A massless particle in a Gaussian shell in one dimension: local-energy bounds for a nonlocal operator

In the continuum in one dimension (ħ = c = 1), H = |p| + V(r), where |p| = √(−∇²), r = |x| and V = −2e^(−(r − 2)²). Bound the lowest level E for even parity and odd parity. Gaps are relative to the binding energy.

Bounds are rounded outwards (lower ones down, upper ones up). Gaps come from the printed numbers.

Dividing out x turns the odd sector into the radial problem in D = 3 dimensions, and the even one has D = 1. The kernel of |p| is negative off the diagonal, so Barta's inequality survives: E ≥ inf L, with L = V + (|p|ψ)/ψ, for any positive ψ. Take ψ = z^h Q(z), with z = a²/(a² + r²), h = (D + 1)/2 and a polynomial Q. Since z^h is the Poisson kernel, |p| acts on it by a derivative in a, and further derivatives give |p|z^(h+j) = z^h Tⱼ(z)/a, with T₀ = 2hz − 1 and Tⱼ₊₁ = Tⱼ + [Tⱼ/2 − (1 − z)(hTⱼ + zTⱼ′)]/(h + j). For each number of terms, a is chosen anew and linear programs choose Q, which is rounded to integers, and interval arithmetic proves each infimum. The tables show L at a few radii, the Ritz upper bound from the same functions, and the gap between the two bounds.

For even parity, D = 1, and the recursion starts with T₀ = −1 + 2z, T₁ = −1/2 − 2z + 4z², T₂ = −3/8 − 3z/4 − 3z² + 6z³ and T₃ = −5/16 − z/2 − z² − 4z³ + 8z⁴.
- a = 4 and Q = 1 give L = V + (−1 + 2z)/4 ≥ −1.86, tightest at r ≈ 2.0. This ψ has ⟨|p|⟩ = 1/8 and ⟨V⟩ ≈ −0.72286.
- a = 2 and Q = 7 − 6z give L = V + (−2 + 13z − 12z²)/Q ≥ −1.64, tightest at r ≈ 2.1.
- a = 1.5 and Q = 12 − 23z + 12z² give L = V + (−10 + 122z − 256z² + 144z³)/(3Q) ≥ −1.54, tightest at r ≈ 2.1.
- a = 2 and Q = 1 + 26z − 54z² + 28z³ give L = V + (−5 − 47z + 476z² − 872z³ + 448z⁴)/(4Q) ≥ −1.42, tightest at r ≈ 2.1.
- a = 2.5 and Q = 30 − 306z + 1211z² − 2091z³ + 1634z⁴ − 477z⁵ give L ≥ −1.21, tightest at r ≈ 2.0 and 4.3.
terms | L(0.4) | L(1.2) | L(2.5) | L(5) | L(12) | lower | upper | gap | lower bound's time
1 | 0.09 | −0.85 | −1.45 | −0.06 | −0.20 | −1.86 | −0.597 | 126% | 5 ms
2 | −0.64 | −0.64 | −1.29 | −0.07 | −0.24 | −1.64 | −0.754 | 89% | 0.2 s
3 | −0.85 | −0.80 | −1.21 | −0.05 | −0.23 | −1.54 | −0.801 | 74% | 0.2 s
4 | −0.76 | −0.80 | −1.14 | −0.31 | −0.89 | −1.42 | −0.944 | 48% | 0.2 s
6 | −0.91 | −1.07 | −0.98 | −0.74 | 0.03 | −1.21 | −0.978 | 23% | 0.8 s
With up to eight terms Ritz reaches −0.995, which leaves a gap of 22% of the binding energy, itself about 1.00.

For odd parity, D = 3, and the recursion starts with T₀ = −1 + 4z, T₁ = −1/4 − 2z + 6z², T₂ = −1/8 − z/2 − 3z² + 8z³ and T₃ = −5/64 − z/4 − 3z²/4 − 4z³ + 10z⁴.
- a = 3 and Q = 1 give L = V + (−1 + 4z)/3 ≥ −1.43, tightest at r ≈ 2.1. This ψ has ⟨|p|⟩ = 1/2 and ⟨V⟩ ≈ −1.03586.
- a = 2 and Q = 5 − 4z give L = V + (−2 + 14z − 12z²)/Q ≥ −1.36, tightest at r ≈ 2.1.
- a = 1.5 and Q = 8 − 18z + 11z² give L = V + (−39 + 500z − 1128z² + 704z³)/(12Q) ≥ −1.24, tightest at r ≈ 2.1.
- a = 2 and Q = 1 + 15z − 36z² + 21z³ give L = V + (−121 − 848z + 11664z² − 23808z³ + 13440z⁴)/(128Q) ≥ −1.15, tightest at r ≈ 2.1.
- a = 2.5 and Q = 117 − 1072z + 3823z² − 6246z³ + 4750z⁴ − 1370z⁵ give L ≥ −0.96, tightest at r ≈ 1.1 and 2.1.
terms | L(0.4) | L(1.2) | L(2.5) | L(5) | L(12) | lower | upper | gap | lower bound's time
1 | 0.822 | −0.238 | −1.104 | 0.019 | −0.255 | −1.43 | −0.5358 | 111% | 5 ms
2 | 0.163 | −0.177 | −1.082 | −0.067 | −0.333 | −1.36 | −0.6387 | 89% | 0.1 s
3 | 1.708 | −0.599 | −0.988 | −0.064 | −0.341 | −1.24 | −0.6836 | 69% | 0.1 s
4 | 1.499 | −0.835 | −0.898 | −0.236 | −0.769 | −1.15 | −0.7728 | 47% | 0.2 s
6 | −0.462 | −0.921 | −0.826 | 0.027 | 0.026 | −0.96 | −0.7939 | 21% | 1.2 s
With up to eight terms Ritz reaches −0.8046, which leaves a gap of 19% of the binding energy, itself about 0.807.

The step from even parity to odd parity is between 0.03 and 0.41.